Ground-state bootstrap of an anharmonic well in a magnetic field

A spinless particle of unit mass and charge moves in ℝ², with ħ = 1, in a uniform field B = 1 across the plane. H = ½(p − A)² + V, with A = ½B(−y, x) and
  V = −(x² + y²) + (x² + y²)² + 0.5x + 3x².
Bound the ground energy E₀ on both sides.

Bounds, including those on V and trial energies, are rounded outwards (lower ones down, upper ones up). Widths, growth factors and percentages come from the printed numbers, and keep two significant digits.

Expanded,
  H = 0.5p_x² + 0.5p_y² − 0.5xp_y + 0.5yp_x + x⁴ + 2x²y² + y⁴ + 2.125x² − 0.875y² + 0.5x.
Means are averaged over the symmetry y → −y with complex conjugation. The equations of motion are
  i[H, x] = p_x + 0.5y
  i[H, y] = p_y − 0.5x
  i[H, p_x] = 0.5p_y − 4x³ − 4xy² − 4.25x − 0.5
  i[H, p_y] = −0.5p_x − 4x²y − 4y³ + 1.75y
and stationarity gives
  O = y: ⟨p_y⟩ − 0.5⟨x⟩ = 0
  O = p_x: 0.5⟨p_y⟩ − 4⟨x³⟩ − 4⟨xy²⟩ − 4.25⟨x⟩ − 0.5 = 0
  O = xy: ⟨xp_y⟩ + ⟨yp_x⟩ − 0.5⟨x²⟩ + 0.5⟨y²⟩ = 0
  O = xp_x: ⟨p_x²⟩ + 0.5⟨xp_y⟩ + 0.5⟨yp_x⟩ − 4⟨x⁴⟩ − 4⟨x²y²⟩ − 4.25⟨x²⟩ − 0.5⟨x⟩ = 0
  O = yp_y: ⟨p_y²⟩ − 0.5⟨xp_y⟩ − 0.5⟨yp_x⟩ − 4⟨x²y²⟩ − 4⟨y⁴⟩ + 1.75⟨y²⟩ = 0
No operator lowers the ground energy, so ⟨O†[H, O]⟩ ≥ 0:
  O = x − iy: −⟨xp_y⟩ + ⟨yp_x⟩ + 0.5⟨x²⟩ + 0.5⟨y²⟩ + 1 ≥ 0
  O = p_x + ip_y: −0.5⟨p_x²⟩ − 0.5⟨p_y²⟩ + 4⟨x³p_y⟩ − 4⟨x²yp_x⟩ + 4⟨xy²p_y⟩ − 4⟨y³p_x⟩ + 4.25⟨xp_y⟩ + 1.75⟨yp_x⟩ + 0.5⟨p_y⟩ + 8⟨x²⟩ + 8⟨y²⟩ + 1.25 ≥ 0
  O = p_x − ip_y: 0.5⟨p_x²⟩ + 0.5⟨p_y²⟩ − 4⟨x³p_y⟩ + 4⟨x²yp_x⟩ − 4⟨xy²p_y⟩ + 4⟨y³p_x⟩ − 4.25⟨xp_y⟩ − 1.75⟨yp_x⟩ − 0.5⟨p_y⟩ + 8⟨x²⟩ + 8⟨y²⟩ + 1.25 ≥ 0
  O = p_x − ix: −⟨p_x²⟩ + 0.5⟨xp_y⟩ − 0.5⟨yp_x⟩ − 4⟨x⁴⟩ − 4⟨x²y²⟩ + 1.75⟨x²⟩ + 2⟨y²⟩ − 0.5⟨x⟩ + 2.625 ≥ 0
  O = p_y − iy: −⟨p_y²⟩ + 0.5⟨xp_y⟩ − 0.5⟨yp_x⟩ − 4⟨x²y²⟩ − 4⟨y⁴⟩ + 2⟨x²⟩ + 7.75⟨y²⟩ − 0.375 ≥ 0
Products of x and p are Weyl-ordered.

The lowest Landau level and V ≥ −0.271, which a sum of squares proves, give E₀ ≥ 0.229. With mixed moments, H equals 1.28 + v†Gv, where the positive pivots of G's Gaussian elimination show that it is a sum of squares:
  v = (p_y, ip_x, x² + y², iy, x, 1), G = [0.5, −0.136, 0, −0.508, −0.25, 0; −0.136, 0.5, −0.044, 0.25, 1.32, 0.107; 0, −0.044, 1, −0.011, 0, −0.713; −0.508, 0.25, −0.011, 0.551, 0.557, 0.026; −0.25, 1.32, 0, 0.557, 3.551, 0.206; 0, 0.107, −0.713, 0.026, 0.206, 0.548], pivots ≈ 0.50, 0.46, 1.0, 0.0079, 0.026, 0.027
So E₀ ≥ 1.28.

By themselves, squares O†O with O above weight 2 add nothing, since their leading terms can't cancel. They count in the rows that impose both ⟨O†O⟩ ≥ 0 and ⟨O†[H, O]⟩ ≥ 0. The weights are 1 for x and y and 2 for each momentum. The table has the least and greatest ⟨H⟩ that the constraints allow, for all O up to a weight, from exactly checked semidefinite duals. The width between them is relative to E₀ − min V ≈ 1.93.

constraints | free moments | lower | upper | width | seconds
squares only | 16 | 1.31 | none | — | 0.02
both, weight 2 | 12 | 1.31 | 2.07 | 0.39 | 0.04
both, weight 3 | 26 | 1.6504 | 1.704 | 0.028 | 0.1
both, weight 4 | 42 | 1.654982 | 1.65529 | 1.6×10⁻⁴ | 0.5
both, weight 5 | 69 | 1.65499545 | 1.65499573 | 1.5×10⁻⁷ | 3

A trial state with 46 oscillator states a mode gives E₀ ≤ 1.65499550. With constraints left out at weight 4, each bound's distance from the opposite end of the best interval, [1.65499545, 1.65499550], grows by the factor in brackets:

restriction | lower | upper
momenta appear in no product | 1.644 (×810) | 2.05 (×1300)
no product of two momenta | 1.65479 (×15) | 1.65547 (×1.6)
no O above weight 2 mixes variables | 1.6483 (×500) | 1.678 (×78)
⟨O†[H, O]⟩ ≥ 0 only to weight 3, stationarity kept | 1.6505 (×330) | 1.704 (×170)
⟨O†O⟩ only to weight 3 | 1.65428 (×53) | 1.671 (×54)

With ⟨H⟩ at most the trial state's energy, the constraints bound other means, beside uncertified values.

mean of | certified at weight 4 | an optimum with squares only
L = xp_y − yp_x | [0.02675, 0.02683] | 0.084
x² + y² | [0.52089, 0.52109] | 0.71
x | [−0.06853, −0.06850] | −0.060
x² − y² | [−0.15293, −0.15270] | −0.34
(x² + y²)² | [0.50891, 0.50908] | 0.51

The trial states (x + iy)ᵐ exp(−(x² + y²)/4v) have energies
  m = 0: 0.25/v + 1.25v + 8v² ≤ 1.798 at v = 0.23
  m = 1: 0.5/v − 0.5 + 2.5v + 24v² ≤ 3.460 at v = 0.2
At B = 0, weight 4 and a trial state put the ground energy in [1.595929, 1.595952], so the diamagnetic shift is in [0.0590434, 0.0590665]. Keeping the zero-field state adds B²⟨x² + y²⟩/8 ≈ 0.06631, which is 12% above the shift's upper bound. In other fields, at weight 4:

B | E₀ | ⟨xp_y − yp_x⟩
0.5 | [1.61081, 1.61130] | [0.0132, 0.0134]
1.5 | [1.72708, 1.72730] | [0.0404, 0.0408]
2 | [1.82503, 1.82517] | [0.0548, 0.0552]